A one-dimensional cluster A₂BC with contact forces

The real line holds two bosons A of mass 9, one particle B of mass 1 and a fixed centre C. H = Σpᵢ²/2mᵢ + Σgᵢⱼδ(xᵢ − xⱼ) over six pairs (ħ = 1), where g(AA) = 1, g(AB) = 1, g(AC) = −1 and g(BC) = −2. Is A₂BC stable, and where is the bottom E of its spectrum?

Decimal bounds are rounded outwards (lower ones down, upper ones up). Percentages come from the printed bounds.

A pair of reduced mass μ has the cusp exp(−κ|x|), with κ = −μg: κ(AA) = −1 × 9/2 = −9/2, κ(AB) = −1 × 9/10 = −9/10, κ(AC) = 1 × 9 = 9 and κ(BC) = 2 × 1 = 2. So AC is bound at −½ × 9 × 1 = −9/2 and BC is bound at −½ × 2 × 2 = −2.

Share each particle's kinetic energy equally among its attractive pairs (one for A, one for B), which then have reduced masses μ(AC) = 9 and μ(BC) = 1. Dropping the AA and AB repulsion leaves E ≥ −Σμg²/2 = −11.

Barta: E is at least the least Hψ/ψ of any positive ψ. The product ψ of the six cusps cancels every δ, and decays in each gap at the rate a = Σκ of the pairs spanning it. With vᵢ = −∂ᵢ ln ψ/mᵢ, the six orderings up to reflection have
ordering | a | v | Hψ/ψ = −Σ½mv² | probability, rounded to sum to 1
AABC | 18/5, 81/5, 20 | −2/5, −7/5, −19/5, 0 | −18/25 − 441/50 − 361/50 = −419/25 | 0.0021
AACB | 18/5, 81/5, 1/5 | −2/5, −7/5, 0, 1/5 | −18/25 − 441/50 − 1/50 = −239/25 | 0.2168
ABAC | 18/5, 28/5, 20 | −2/5, −2, −8/5, 0 | −18/25 − 2 − 288/25 = −356/25 | 0.0063
ABCA | 18/5, 28/5, 18/5 | −2/5, −2, 0, 2/5 | −18/25 − 2 − 18/25 = −86/25 | 0.0348
ACAB | 18/5, 28/5, 1/5 | −2/5, 0, 3/5, 1/5 | −18/25 − 81/50 − 1/50 = −59/25 | 0.6271
BAAC | 1/5, 28/5, 20 | −1/5, −3/5, −8/5, 0 | −1/50 − 81/50 − 288/25 = −329/25 | 0.1129
The least value, in AABC, proves E ≥ −419/25 = −16.7600. The probabilities go as 1/Πa, and averaging with their unrounded values gives E ≤ −68242/12917 ≤ −5.2831.

The v need not be a gradient. Squaring ∂ᵢ + mᵢvᵢ proves E ≥ −max Σ½mv² whenever the separation speeds of two neighbours, before and after their exchange, add up to at least −2g: −2 for AA, −2 for AB, 2 for AC and 4 for BC. The centre C keeps v = 0. The optimum rounds to this, with v reversed and negated in mirror images.
ordering | v | Σ½mv²
AABC | 0, −0.53, −3.21, 0 | 6.4161
AACB | −0.15, −1.15, 0, 0.79 | 6.36455
ABAC | 0, −1.73, −1.05, 0 | 6.4577
ABCA | −0.26, −2, 0, 0.95 | 6.36545
ACAB | −0.82, 0, 0.85, 0.59 | 6.4511
BAAC | 0, −0.18, −1.18, 0 | 6.4116
In ACAB, for instance, AC has 0.82 + 1.18 = 2 with CAAB, CA has 0.85 + 1.15 = 2 with AACB and AB has −0.26 − 1.74 = −2 with ACBA. Hence E ≥ −6.4577.

For an upper bound, let the rate in a gap depend freely on the two groups that it separates: a = 5.1 for A–ABC, 0.39 for B–A₂C, 18 for C–A₂B, 15.4 for A₂–BC and 6.9 for AB–AC.
ordering | probability | v | Σ½mv² | contacts Σga
AABC | 0.0053 | −17/30, −103/90, −2.6, 0 | 10.72 | 5.1 + 15.4 − 36 = −15.5
AACB | 0.2436 | −17/30, −103/90, 0, 0.39 | 7.415 | 5.1 − 15.4 − 0.78 = −11.08
ABAC | 0.0118 | −17/30, −1.8, −37/30, 0 | 9.910 | 5.1 + 6.9 − 18 = −6
ABCA | 0.0416 | −17/30, −1.8, 0, 17/30 | 4.510 | 5.1 − 13.8 − 5.1 = −13.8
ACAB | 0.5437 | −17/30, 0, 217/300, 0.39 | 3.876 | −5.1 − 6.9 + 0.39 = −11.61
BAAC | 0.1540 | −0.39, −217/300, −37/30, 0 | 9.276 | 0.39 + 6.9 − 18 = −10.71
The unrounded entries give E ≤ −5.6845, and sums of 3, 8 and 24 such functions, with identical particles told apart and then symmetrized, give −5.7538, −5.8441 and −5.8875 (1.4 s).

Against E ≤ −5.8875, relative gaps are 87% for shared kinetic energy, 185% for Barta and 8.9% for the unrounded v, whose bound is −6.4131 (10 ms). Dropping the AA repulsion lowers that to −9.049. Dropping the AB repulsion lowers that to −8.175.

The same bound on the fragments gives thresholds of at least −6.2501 for B + A₂C, at least −5.2337 for A + ABC, −9/2 for AB + AC, −2 for A₂ + BC and 0 for C + A₂B. The upper bound is not below the value for B + A₂C, so stability is left open.